Weighted clusters for the spin-1/2 Heisenberg model on a four-coordinated hexagonal net

Spins 1/2 sit on an infinite four-coordinated hexagonal net. Its 3D cell has six sites (A1 to A6), and A2(1,1,1) is A2 shifted by (1,1,1) cells. Each cell's twelve bonds are equivalent, with J = 1: A1–A2, A1–A2(1,1,1), A1–A3, A1–A3(0,1,1), A2–A6, A2–A6(−1,0,−1), A3–A4, A3–A4(1,0,−1), A4–A5, A4–A5(−1,−1,1), A5–A6, A5–A6(0,1,−1).
H = Σ J Sᵢ·Sⱼ counts each bond once, with ħ = 1. Bound the ground-state energy per site, e.

Bounds are rounded outwards (lower ones down, upper ones up), and a tiny safety margin can shift even round values. Unless stated otherwise, gaps and percentages come from the printed numbers.

Let c be the mean of ⟨S·S⟩ over the bonds. Then e = 2c. Adding angular momenta shows 4c ≥ −3/2 on a four-arm star (A1, A2, A3, A3(0,1,1), A2(1,1,1)). Multiplying by 0.5 gives e ≥ −0.7500.

Any state bounds e from above. These repeat a unit along the given cell vectors, perhaps with commuting or disjoint gates on top, so that interval arithmetic can evaluate them on the infinite lattice.
optimized unit | repeated by | e ≤
six unentangled spins | (1,0,0) (0,1,0) (0,0,1) | −0.5 + 10⁻⁶
six spins with 12 commuting gates exp(−iθSᶻSᶻ), one a bond, in local axes | (1,0,0) (0,1,0) (0,0,1) | −0.6394
one 12-site cluster | (1,0,0) (0,1,0) (0,0,2) | −0.5866
one 12-site cluster joined by three 4-site gates | (1,2,0) (1,0,0) (0,0,1) | −0.6333

For Anderson's cluster bound, spread one cell's total coupling, 12 for c, over the matching terms in a cluster, to make an operator W. Averaged over its symmetry copies, ⟨W⟩ = 6e in the ground state, so e ≥ λ/6 for its lowest eigenvalue λ. The weights can be tuned, and other terms added with weights that cancel over equivalent places, since neither changes that average. These are six of 46 clusters tried with tuned weights, each the best trade-off of bound and simplicity in its size range, except II, picked as a weaker contrast:
I, A1 with its four neighbours: A1, A2, A3, A3(0,1,1), A2(1,1,1)
II, a hexagon: A1, A2, A6, A5, A4, A3
III, A1 with its four neighbours and two further sites: A1, A2, A2(1,1,1), A3, A3(0,1,1), A4, A4(1,1,0)
IV, a hexagon with four of its twelve neighbours: A1, A2, A6, A5, A4, A3, A3(0,1,1), A5(0,−1,1), A2(1,0,1), A2(1,1,1)
V, A1 with its four neighbours and eight further sites: A1, A2, A2(1,1,1), A3, A3(0,1,1), A4, A4(1,1,0), A6, A6(0,1,0), A4(0,1,1), A4(1,0,−1), A6(−1,0,−1), A1(−1,−1,−1)
VI, A1 with its four neighbours and nine further sites: A1, A2, A2(1,1,1), A3, A3(0,1,1), A4, A4(1,1,0), A6, A6(0,1,0), A4(0,1,1), A4(1,0,−1), A6(−1,0,−1), A6(1,1,1), A1(−1,−1,−1)

The table has certified lower bounds on e, with the number of free weights in brackets. The gap is from a row's best bound to the best trial state's energy, relative to that energy's magnitude, 0.6394.
cluster | sites | bonds | equal weights | tuned weights | added pair terms | added four-site terms | gap | seconds
I | 5 | 4 | −0.7501 | none free | none free | none free | 17% | <0.1
II | 6 | 6 | −0.9343 | none free | none free | none free | 46% | <0.1
III | 7 | 6 | −0.9015 | −0.7501 (2) | −0.7501 (4) | −0.7501 (7) | 17% | <0.1
IV | 10 | 10 | −0.7679 | −0.7378 (4) | −0.7007 (14) | −0.6981 (113) | 9.2% | 1
V | 13 | 12 | −0.7971 | −0.7237 (11) | −0.6983 (56) | not run | 9.2% | 9
VI | 14 | 13 | −0.7792 | −0.7191 (12) | −0.6910 (68) | not run | 8.1% | 26
On VI, tuned weights close 43% of the gap from −0.7792 and added pair terms 20%. The 5 sites of I beat the 6 of II by 0.1842.

Number the sites of VI from 1 to 14. Each row's terms share its weight evenly.
for | terms | equal weight | mean in a ground state of that W | tuned weight
c | 1–2 | 12/13 | −0.269 | 2.4
c | 1–3 | 12/13 | −0.281 | 1.8
c | 1–4 | 12/13 | −0.281 | 1.8
c | 1–5 | 12/13 | −0.281 | 1.8
c | 2–8 | 12/13 | −0.396 | 0.8
c | 2–12 | 12/13 | −0.396 | 0.8
c | 2–14 | 12/13 | −0.396 | 0.8
c | 3–9 | 12/13 | −0.461 | 0.3
c | 3–13 | 12/13 | −0.461 | 0.3
c | 4–6 | 12/13 | −0.461 | 0.3
c | 4–11 | 12/13 | −0.461 | 0.3
c | 5–7 | 12/13 | −0.461 | 0.3
c | 5–10 | 12/13 | −0.461 | 0.3
Equal weights let c be −0.461 on 5–7 but −0.269 on the equivalent 1–2. Tuning gives these two terms the weights 0.30 and 2.4, and both means become −0.359 in a mixture of the tuned W's lowest states. For total Sᶻ = 1, 2, 3, 4, 5, W's lowest levels are −4.3144, −4.3144, −4.3144, −3.7974, −3.1811, and no other sector goes below the least of them. With these rounded weights, interval Cholesky factorization proves W ≥ −4.3144, so e ≥ −0.7191.

That optimum still tells apart operators that the lattice makes equivalent. Added terms equalize the sets (a), (b) and (c) in turn, each the best of up to four tried, using 19 of the 56 further free weights.
set | added terms | mean just before its turn | weight
(a) | S·S on 1–6 | 0.184 | −1.636
(a) | S·S on 1–7 | 0.184 | −0.443
(a) | S·S on 1–8 | 0.201 | 0.454
(a) | S·S on 1–9 | 0.184 | −0.359
(a) | S·S on 2–4 | 0.208 | 0.059
(a) | S·S on 3–5 | 0.221 | 0.69
(a) | S·S on 6–8 | 0.231 | 0.249
(a) | S·S on 7–9 | 0.235 | 0.206
(a) | S·S on 12–14 | 0.250 | 0.78
(b) | S·S on 2–7 | −0.199 | 0.27
(b) | S·S on 2–11 | −0.180 | 0.252
(b) | S·S on 3–6 | −0.257 | −0.274
(b) | S·S on 3–10 | −0.163 | 0.046
(b) | S·S on 4–9 | −0.263 | −0.149
(b) | S·S on 4–12 | −0.230 | −0.131
(b) | S·S on 5–8 | −0.235 | −0.056
(b) | S·S on 5–13 | −0.163 | 0.042
(c) | S·S on 2–9 | −0.210 | 0.521
(c) | S·S on 3–8 | −0.262 | −0.041
(c) | S·S on 4–7 | −0.292 | −0.114
(c) | S·S on 4–14 | −0.256 | −0.113
(c) | S·S on 5–6 | −0.299 | −0.253
The 13 earlier weights are now 3.041, 1.487, 1.275, 1.442, 1.498, 1.567, 1.553, 0.037, 0.077, −0.107, 0.05, 0.014, 0.066. With this rounding, W ≥ −4.2117, so e ≥ −0.7020, a gain of 0.0171. With unrounded weights, the three steps bring 59%, 19% and 22% of the gain. The table's −0.6910 comes from a separate certificate, with all 68 free weights tuned to seven decimals.

The best lower bound is the table's entry for VI with added pair terms, whose certificate isn't printed. So −0.6910 ≤ e ≤ −0.6394, which is 0.1394 to 0.1910 below the unentangled state's −0.5. Quantum Monte Carlo on 1728 sites at temperature 1/40 gives an uncertified −0.6538 ± 0.0001, 72% of the way from the lower bound to the upper.